5 to 19 fermions held together by a power-law potential in two dimensions

N identical fermions move in the two-dimensional continuum at zero total momentum, with H = Σpᵢ²/2m + Σv(rᵢⱼ) over all pairs and v(r) = √r. Units are ħ = m = 1. They have two spin states. Bound the bottom E of the spectrum when these hold 3 + 2, 4 + 1, 6 + 6 or 16 + 3 particles.

Bounds are rounded outwards (lower ones down, upper ones up), with each boson energy in the summary rounded up. Gaps come from the printed numbers.

Pairs. At zero total momentum H is the sum over pairs of ap² + v with a = 2/N (Hall–Post), so an even pair is above that operator's lowest even level, and an odd pair above its lowest odd one. Even pairs outnumber odd ones by at most Σ(column − row) over the Young diagram whose columns are the spin populations.
Stars. H is also half the sum, over each choice of a central particle, of the others moving independently around it in ap² + v with a = 1/(N − 1) (Lévy-Leblond). They must fill its levels by Pauli's rule. Let Fₙ be the sum of the lowest n states; labels such as 1p count the levels within a partial wave. A spin state with n particles then contributes [(N − n)Fₙ + nFₙ₋₁]/2.
Upper bounds come from determinants of oscillator orbitals, the lowest being exp(−r²/2s), filled in the order x, y, xx, xy, …. With Q quanta, their internal kinetic energy is (Q + (N − 1))/2s, and their potential energy is a sum of Talmi integrals Iₖ, the means of v in the densities r²ᵏ exp(−r²/2s). As v is concave in r², any tangent α + λr² lies above it, and that solvable problem bounds E from the same side (envelope theory).

N = 3 + 2. At a = 2/5 the even and odd levels are at least 1.261 and 1.736. The diagram gives −2, so at least 6 of the 10 pairs are odd, and E ≥ 4 × 1.261 + 6 × 1.736 ≥ 15.46. At a = 1/4 the lowest states are at or above 1.148 (1s) and 1.581 (1p ×2), so E ≥ F₃ + 3 F₂ + F₁ = 1 × 4.310 + 3 × 2.729 + 1 × 1.148 ≥ 13.64. The determinant has Q = 3 and ⟨H⟩ = 3.5/s + (7/2)I₀ + (11/2)I₁ + I₂. At s = 1.08, I₀, I₁, … ≈ 1.099, 1.374, 1.545, so ⟨H⟩ ≈ 3.24 + 12.95 and E ≤ 16.19. The tangent at r = 1.89 has α ≈ 1.031 and λ ≈ 0.09622, so E ≤ 10α + 7√(10λ) ≤ 17.18.

N = 4 + 1. At a = 2/5 the even and odd levels are at least 1.261 and 1.736. The diagram gives −5, so on average at least 7.5 of the 10 pairs are odd, and E ≥ 2.5 × 1.261 + 7.5 × 1.736 ≥ 16.17. At a = 1/4 the lowest states are at or above 1.148 (1s), 1.581 (1p ×2) and 1.805 (2s), so E ≥ 0.5 F₄ + 2 F₃ + 2 F₁ = 0.5 × 6.115 + 2 × 4.310 + 2 × 1.148 ≥ 13.97. The determinant has Q = 4 and ⟨H⟩ = 4/s + (19/8)I₀ + (15/2)I₁ − (17/8)I₂ + (9/4)I₃. At s = 1.17, I₀, I₁, … ≈ 1.1211, 1.4013, 1.5765, 1.7078, so ⟨H⟩ ≈ 3.419 + 13.665 and E ≤ 17.09. The tangent at r = 2.1 has α ≈ 1.0869 and λ ≈ 0.082151, so E ≤ 10α + 8√(10λ) ≤ 18.12.

N = 6 + 6. At a = 1/6 the even and odd levels are at least 1.059 and 1.457. The diagram gives −24, so at least 45 of the 66 pairs are odd, and E ≥ 21 × 1.059 + 45 × 1.457 ≥ 87.80. At a = 1/11 the lowest states are at or above 0.938 (1s), 1.291 (1p ×2), 1.475 (2s) and 1.540 (1d ×2), so E ≥ 6 F₆ + 6 F₅ = 6 × 8.075 + 6 × 6.535 ≥ 87.66. The determinant has Q = 16 and ⟨H⟩ = 13.5/s + 14I₀ + 38I₁ − 10I₂ + 18I₃ + 6I₄. At s = 0.658, I₀, I₁, … ≈ 0.97081, 1.2135, 1.3652, 1.4790, 1.5714, so ⟨H⟩ ≈ 20.52 + 82.10 and E ≤ 102.62. The tangent at r = 1.74 has α ≈ 0.9893 and λ ≈ 0.1089, so E ≤ 66α + 27√(24λ) ≤ 108.95.

N = 16 + 3. At a = 2/19 the even and odd levels are at least 0.966 and 1.329. The diagram gives −120, so on average at least 145.5 of the 171 pairs are odd, and E ≥ 25.5 × 0.966 + 145.5 × 1.329 ≥ 218.0. At a = 1/18 the lowest states are at or above 0.850 (1s), 1.170 (1p ×2), 1.336 (2s), 1.396 (1d ×2), 1.519 (2p ×2), 1.577 (1f ×2), 1.642 (3s), 1.678 (2d ×2), 1.731 (1g ×2) and 1.778 (3p ×2), so E ≥ 1.5 F₁₆ + 8 F₁₅ + 8 F₃ + 1.5 F₂ = 1.5 × 23.748 + 8 × 21.970 + 8 × 3.190 + 1.5 × 2.020 ≥ 239.9. The determinant has Q = 47 and ⟨H⟩ ≈ 32.5/s + 259.4 s^(1/4). At s = 0.575, ⟨H⟩ ≈ 56.5 + 225.9 and E ≤ 282.4. The tangent at r = 1.97 has α ≈ 1.0527 and λ ≈ 0.090415, so E ≤ 171α + 65√(38λ) ≤ 300.5.

Summary. The first bound puts every pair in the even level. The gap is between the best lower bound and the upper one, relative to the trial state's kinetic energy.
N | no Pauli rule | parity | stars | upper bound | gap
3 + 2 | 12.61 | 15.46 | 13.64 | 16.19 | 23% (parity)
4 + 1 | 12.61 | 16.17 | 13.97 | 17.09 | 27% (parity)
6 + 6 | 69.89 | 87.80 | 87.66 | 102.62 | 72% (parity)
16 + 3 | 165.1 | 218.0 | 239.9 | 282.4 | 75% (stars)
Subtracting the energy of a Gaussian state of as many bosons proves that antisymmetry costs at least 15.46 − 12.70 = 2.76 for N = 3 + 2, 16.17 − 12.70 = 3.47 for N = 4 + 1, 87.80 − 70.33 = 17.47 for N = 12 and 239.9 − 166.2 = 73.7 for N = 19.